Order of two Bloch levels at k = (1/2, 1/2, 0) in a body-centred tetragonal lattice with space group I4₁22

A particle in the infinite continuum has H = −∇² + V, with

V = −0.4 C₁ + 0.1 C₂
C₁ = sin x sin y
C₂ = cos(2x + y) sin z − cos(2x − y) cos z − cos(x + 2y) sin z − cos(x − 2y) cos z

The coordinates are the phases bᵢ·r of the conventional cell's reciprocal basis, so ∇² = ∂x² + ∂y² + 0.25∂z², with energies in units of ħ²b₁²/2m. Reciprocal vectors G = (h, j, l) have integer entries with h + j + l even, and |G|² = h² + j² + 0.25l².

At Bloch vector k = (1/2, 1/2, 0), sector A is odd under (x, y, z) → (−x, −y, z) and (−y, −x, −z). Sector B is even under (−x, −y, z) and (−y, −x, −z). Bound their lowest levels, E_A and E_B, and Δ = E_B − E_A.

Bounds are rounded outwards (lower ones down, upper ones up). Percentages, and bounds on Δ for this V, come from the printed numbers.

Term by term V ≥ −(0.4×1 + 0.1×4) = −0.8, and subdividing the cell proves V ≥ v = −0.426.

Sector A has symmetrized waves of kinetic energy 0.5, 0.75, 1.5, …, of which twelve are needed.

function | kinetic energy t | mean square
f₁ = sin(x/2 + y/2) | 0.5 | 1/2
f₂ = sin(3x/2 − y/2) − sin(x/2 − 3y/2) | 2.5 | 1
f₃ = sin(3x/2 + y/2) sin z − sin(x/2 + 3y/2) sin z | 2.75 | 1/2
f₄ = sin(3x/2 + y/2) cos z + sin(x/2 + 3y/2) cos z | 2.75 | 1/2
f₅ = sin(3x/2 + 3y/2) | 4.5 | 1/2
f₆ = sin(5x/2 + y/2) + sin(x/2 + 5y/2) | 6.5 | 1
f₇ = sin(5x/2 − y/2) sin z + sin(x/2 − 5y/2) sin z | 6.75 | 1/2
f₈ = sin(5x/2 − y/2) cos z − sin(x/2 − 5y/2) cos z | 6.75 | 1/2
f₉ = sin(5x/2 − 3y/2) − sin(3x/2 − 5y/2) | 8.5 | 1
f₁₀ = sin(5x/2 + 3y/2) sin z − sin(3x/2 + 5y/2) sin z | 8.75 | 1/2
f₁₁ = sin(7x/2 + y/2) sin z − sin(x/2 + 7y/2) sin z | 12.75 | 1/2
f₁₂ = sin(7x/2 − 3y/2) cos z − sin(3x/2 − 7y/2) cos z | 14.75 | 1/2

C₁f₁ = (1/4) f₁ + (1/4) f₂ − (1/4) f₅
C₂f₁ = −(1/2) f₃ − (1/2) f₈ + (1/2) f₁₀
Vf₁ = −0.1 f₁ − 0.1 f₂ − 0.05 f₃ + 0.1 f₅ − 0.05 f₈ + 0.05 f₁₀
C₁f₂ = (1/2) f₁ + (1/4) f₂ − (1/4) f₆ + (1/4) f₉
C₂f₂ = (1/2) f₃ − (1/2) f₄ − (1/2) f₇ − (1/2) f₁₀ + (1/2) f₁₁ − (1/2) f₁₂
Vf₂ = −0.2 f₁ − 0.1 f₂ + 0.05 f₃ − 0.05 f₄ + 0.1 f₆ − 0.05 f₇ − 0.1 f₉ − 0.05 f₁₀ + 0.05 f₁₁ − 0.05 f₁₂

So f₁ has energy θ = 0.5 − 0.1 = 0.4, and squared couplings (after normalization) w₂ = 0.1²×2 = 0.02, w₃ = 0.05² = 0.0025, w₅ = 0.1² = 0.01, w₈ = 0.05² = 0.0025 and w₁₀ = 0.05² = 0.0025. Orthogonal to f₁ and f₂, H ≥ t + v ≥ 0.75 − 0.426 = 0.324. So E = 0.3239 is a lower bound if the Schur complement of H − E on f₁ and f₂ is nonnegative. Each other function lowers that by at most the product of its couplings over t + v − E, which leaves 1/2 × [[a, b], [b, c]], with
a = 0.0761 − 0.0025/2.0001 − 0.01/3.7501 − 0.0025/6.0001 − 0.0025/8.0001 ≥ 0.07145
c = 4.1522 − 0.005/2.0001 − 0.02/5.7501 − 0.0025/6.0001 − 0.02/7.7501 − 0.0025/8.0001 − 0.0025/12.0001 − 0.0025/14.0001 ≥ 4.14252
|b| = |−0.2 + 0.0025/2.0001 + 0.0025/8.0001| ≤ 0.19844
As a > 0 and ac ≥ b², E_A ≥ 0.3239. From above, f₁ + u f₂ has energy (0.4 − 0.4 u + 4.8 u²)/(1 + 2 u²), and u = 0.05 gives E_A ≤ 0.3901.

Sector B starts at t = 0.5, 0.75, 1.5, …, of which 15 are needed.

function | t | mean square
g₁ = cos(x/2 + y/2) | 0.5 | 1/2
g₂ = cos(x/2 − y/2) cos z | 0.75 | 1/4
g₃ = cos(3x/2 − y/2) + cos(x/2 − 3y/2) | 2.5 | 1
g₄ = cos(3x/2 + y/2) cos z + cos(x/2 + 3y/2) cos z | 2.75 | 1/2
g₅ = cos(3x/2 + y/2) sin z − cos(x/2 + 3y/2) sin z | 2.75 | 1/2
g₆ = cos(3x/2 + 3y/2) | 4.5 | 1/2
g₇ = cos(3x/2 − 3y/2) cos z | 4.75 | 1/4
g₈ = cos(5x/2 + y/2) + cos(x/2 + 5y/2) | 6.5 | 1
g₉ = cos(5x/2 − y/2) cos z + cos(x/2 − 5y/2) cos z | 6.75 | 1/2
g₁₀ = cos(5x/2 − y/2) sin z − cos(x/2 − 5y/2) sin z | 6.75 | 1/2
g₁₁ = cos(5x/2 − 3y/2) + cos(3x/2 − 5y/2) | 8.5 | 1
g₁₂ = cos(5x/2 + 3y/2) sin z − cos(3x/2 + 5y/2) sin z | 8.75 | 1/2
g₁₃ = cos(7x/2 + y/2) sin z − cos(x/2 + 7y/2) sin z | 12.75 | 1/2
g₁₄ = cos(5x/2 − 5y/2) cos z | 12.75 | 1/4
g₁₅ = cos(7x/2 − 3y/2) cos z + cos(3x/2 − 7y/2) cos z | 14.75 | 1/2

C₁g₁ = −(1/4) g₁ + (1/4) g₃ − (1/4) g₆
C₂g₁ = (1/2) g₅ − g₇ − (1/2) g₉ + (1/2) g₁₂
Vg₁ = 0.1 g₁ − 0.1 g₃ + 0.05 g₅ + 0.1 g₆ − 0.1 g₇ − 0.05 g₉ + 0.05 g₁₂
C₁g₃ = (1/2) g₁ − (1/4) g₃ − (1/4) g₈ + (1/4) g₁₁
C₂g₃ = −g₂ − (1/2) g₄ − (1/2) g₅ + (1/2) g₁₀ − (1/2) g₁₂ + (1/2) g₁₃ − g₁₄ − (1/2) g₁₅
Vg₃ = −0.2 g₁ − 0.1 g₂ + 0.1 g₃ − 0.05 g₄ − 0.05 g₅ + 0.1 g₈ + 0.05 g₁₀ − 0.1 g₁₁ − 0.05 g₁₂ + 0.05 g₁₃ − 0.1 g₁₄ − 0.05 g₁₅

Here θ = 0.5 + 0.1 = 0.6, and w₃ = 0.1²×2 = 0.02, w₅ = 0.05² = 0.0025, w₆ = 0.1² = 0.01, w₇ = 0.1²/2 = 0.005, w₉ = 0.05² = 0.0025 and w₁₂ = 0.05² = 0.0025. Keeping g₁ and g₃, with E = 0.322 below 0.75 − 0.426:
a = 0.278 − 0.0025/2.002 − 0.01/3.752 − 0.005/4.002 − 0.0025/6.002 − 0.0025/8.002 ≥ 0.2721
c = 4.556 − 0.005/0.002 − 0.005/2.002 − 0.02/5.752 − 0.0025/6.002 − 0.02/7.752 − 0.0025/8.002 − 0.0075/12.002 − 0.0025/14.002 ≥ 2.0459
|b| = |−0.2 + 0.0025/2.002 + 0.0025/8.002| ≤ 0.1985
As a > 0 and ac ≥ b², E_B ≥ 0.322. From above, g₁ + u g₃ has energy (0.6 − 0.4 u + 5.2 u²)/(1 + 2 u²), and u = 0.05 gives E_B ≤ 0.591.

So far −0.0681 ≤ Δ ≤ 0.2671, which leaves the order open. Now let P project on a sector's n functions of least kinetic energy, listed above or not. Ritz's upper bound ignores the rest. Schur's lower bound keeps the couplings to them, but lowers V to −0.426 among them. Aronszajn's lowers W = V + 0.426 ≥ 0 to WP(PWP)⁻¹PW, and also bounds the second level, which Temple's inequality needs.

sector | n | Ritz (upper) | Schur | Aronszajn | Temple | (upper − best lower)/splitting | time
A | 1 | 0.400 | 0.323 | 0.323 | no bound | 39% | 5 ms
A | 3 | 0.400 | 0.383 | 0.384 | 0.313 | 8.1% | 5 ms
A | 7 | 0.3892 | 0.3856 | 0.3857 | 0.3551 | 1.8% | 4 ms
A | 18 | 0.38666 | 0.38593 | 0.38594 | 0.37569 | 0.36% | 6 ms
A | 40 | 0.3859842 | 0.3859809 | 0.3859809 | 0.3858942 | 0.0017% | 10 ms
B | 1 | 0.60 | 0.32 | 0.32 | no bound | 141% | 4 ms
B | 3 | 0.600 | 0.579 | 0.580 | −0.642 | 10% | 5 ms
B | 7 | 0.5889 | 0.5836 | 0.5837 | 0.1506 | 2.6% | 5 ms
B | 18 | 0.58482 | 0.58416 | 0.58417 | 0.50085 | 0.33% | 9 ms
B | 40 | 0.5842118 | 0.5842065 | 0.5842065 | 0.5829428 | 0.0027% | 18 ms
B | 91 | 0.58420679 | 0.58420672 | 0.58420672 | 0.58418369 | 3.5×10⁻⁵% | 32 ms

Hence 0.19822252 ≤ Δ ≤ 0.19822589, and A is lower. Among all the levels at this k (uncertified), E_A is band 1 and E_B is band 2.

First-order perturbation theory gives Δ = 0.2. Second order gives 0.4 − 0.02/2 − 0.0025/2.25 − 0.01/4 − 0.0025/6.25 − 0.0025/8.25 ≈ 0.38569 for A, which is provably too low, by about 0.15% of |Δ|. For B it gives 0.6 − 0.02/2 − 0.0025/2.25 − 0.01/4 − 0.005/4.25 − 0.0025/6.25 − 0.0025/8.25 ≈ 0.58451, which is provably too high, by about 0.15% of |Δ|.

With λV in place of V, the two unrounded second-order sums predict Δ ≈ 0.2 λ − 0.001176 λ².

λ | predicted | certified Δ
−1 | −0.201 | [−0.201, −0.200]
0.25 | 0.0499 | [0.0499, 0.0500]
0.5 | 0.0997 | [0.0996, 0.0997]
1 | 0.199 | [0.198, 0.199]
2 | 0.395 | [0.246, 0.247]
4 | 0.781 | [0.242, 0.243]